Sharing the kinetic energy among the terms of the potential 4√r + r^(3/2)

In the continuum in three dimensions, H = −∇² + V(r) (ħ = 1, mass ½), with V(r) = 4√r + r^(3/2). Bound the lowest level E for ℓ = 0, ℓ = 4 and ℓ = 6 by splitting H into two one-term problems. Errors, in brackets, are relative to the kinetic energy.

Bounds are rounded outwards (lower ones down, upper ones up), and the scaled levels ε are rounded down. Errors come from the printed numbers.

Give each term a share x of T = −∇². The lowest level of a sum is at least the sum of the lowest levels, which by scaling are 4^(4/5) x^(1/5) ε for 4√r and x^(3/7) ε for r^(3/2). Each ε is the level for coefficients of unit size. It depends on λ, where the centrifugal term is (λ² − ¼)/r². Validated node counts bound ε from below. The best shares make ⟨T⟩ equal in the pieces' own ground states. Next, λ²/r² can have its own shares y, so that a piece's kinetic part is proportional to x(−d²/dr² − 1/(4r²)) + yλ²/r², and its own λ is λ√(y/x). The best y make the pieces agree on ⟨1/r²⟩ too. Moments are uncertified, as is a piece's slack, which is its energy in the true state minus its lowest level. Errors are measured from the middle of the true level's interval.

For ℓ = 0, λ = 0.5, and the true level has 6.860675 < E < 6.860676, ⟨T⟩ ≈ 1.82 and ⟨1/r²⟩ ≈ 2.64. With ε = 1.83339 and 2.70809, equal shares give 4.8383 + 2.0121, or E ≥ 6.850 (0.59%), and ⟨T⟩ ≈ 1.94 and 1.72. Shares 0.542 and 0.458 give 4.91703 + 1.93785, or E ≥ 6.8548 (0.32%), with ⟨T⟩ ≈ 1.81 and 1.81, and ⟨1/r²⟩ ≈ 2.76 and 2.51. With both kinds of share:
term | x | y | own λ | ε | level | ⟨1/r²⟩ | share of slack
4√r | 0.51 | 0.591 | 0.53824 | 1.85455 | 4.91361 | 2.65 | 50%
r^(3/2) | 0.49 | 0.409 | 0.45681 | 2.63865 | 1.94361 | 2.65 | 50%
This sums to E ≥ 6.8572 (0.19%), so y removes 41% of the error. The radial function exp(−½(r/b)²) has ⟨H⟩ ≈ 1.5/b² + 4.1482√b + 1.27846b^(3/2). At b = 0.908 that is 1.8194 + 3.9528 + 1.1062, so E ≤ 6.879 (1.0%). The radial function exp(−½(r/b)^1.7) has ⟨H⟩ ≈ 1.109878/b² + 4.450186√b + 1.606325b^(3/2). At b = 0.782 that is 1.814938 + 3.935333 + 1.110820, so E ≤ 6.86110 (0.023%).

For ℓ = 4, λ = 4.5, and the true level has 14.924481 < E < 14.924482, ⟨T⟩ ≈ 4.60 and ⟨1/r²⟩ ≈ 0.190. With ε = 3.21233 and 8.45069, equal shares give 8.477 + 6.279, or E ≥ 14.75 (3.8%), and ⟨T⟩ ≈ 3.39 and 5.38. Shares 0.342 and 0.658 give 7.857301 + 7.062996, or E ≥ 14.9202 (0.093%), with ⟨T⟩ ≈ 4.59 and 4.60, and ⟨1/r²⟩ ≈ 0.193 and 0.188. With both kinds of share:
term | x | y | own λ | ε | level | ⟨1/r²⟩
4√r | 0.28 | 0.354 | 5.0598 | 3.34407 | 7.858777 | 0.189
r^(3/2) | 0.72 | 0.646 | 4.2625 | 8.13335 | 7.065229 | 0.190
This sums to E ≥ 14.92400 (0.010%), so y removes 89% of the error. The radial function r⁴ exp(−½(r/b)^1.8) has ⟨H⟩ ≈ 4.0162874/b² + 6.5045676√b + 4.4694843b^(3/2). At b = 0.934 that is 4.603955 + 6.286253 + 4.034389, so E ≤ 14.92460 (0.0026%).

For ℓ = 6, λ = 6.5, and the true level has 18.1903769 < E < 18.1903770, ⟨T⟩ ≈ 5.81 and ⟨1/r²⟩ ≈ 0.121. With ε = 3.65155 and 11.0528, equal shares give 9.636 + 8.212, or E ≥ 17.84 (6.0%), and ⟨T⟩ ≈ 3.85 and 7.04. Shares 0.3 and 0.7 give 8.70061 + 9.48606, or E ≥ 18.1866 (0.065%), with ⟨T⟩ ≈ 5.80 and 5.81, and ⟨1/r²⟩ ≈ 0.122 and 0.120. With both kinds of share:
term | x | y | own λ | ε | level | ⟨1/r²⟩
4√r | 0.24 | 0.308 | 7.3635 | 3.81867 | 8.701665 | 0.121
r^(3/2) | 0.76 | 0.692 | 6.2024 | 10.6726 | 9.488342 | 0.121
This sums to E ≥ 18.19000 (0.0065%), so y removes 90% of the error. The radial function r⁶ exp(−½(r/b)^1.8) has ⟨H⟩ ≈ 5.3022176/b² + 7.1215004√b + 5.8046923b^(3/2). At b = 0.956 that is 5.8015196 + 6.9630650 + 5.4258282, so E ≤ 18.190413 (0.00062%).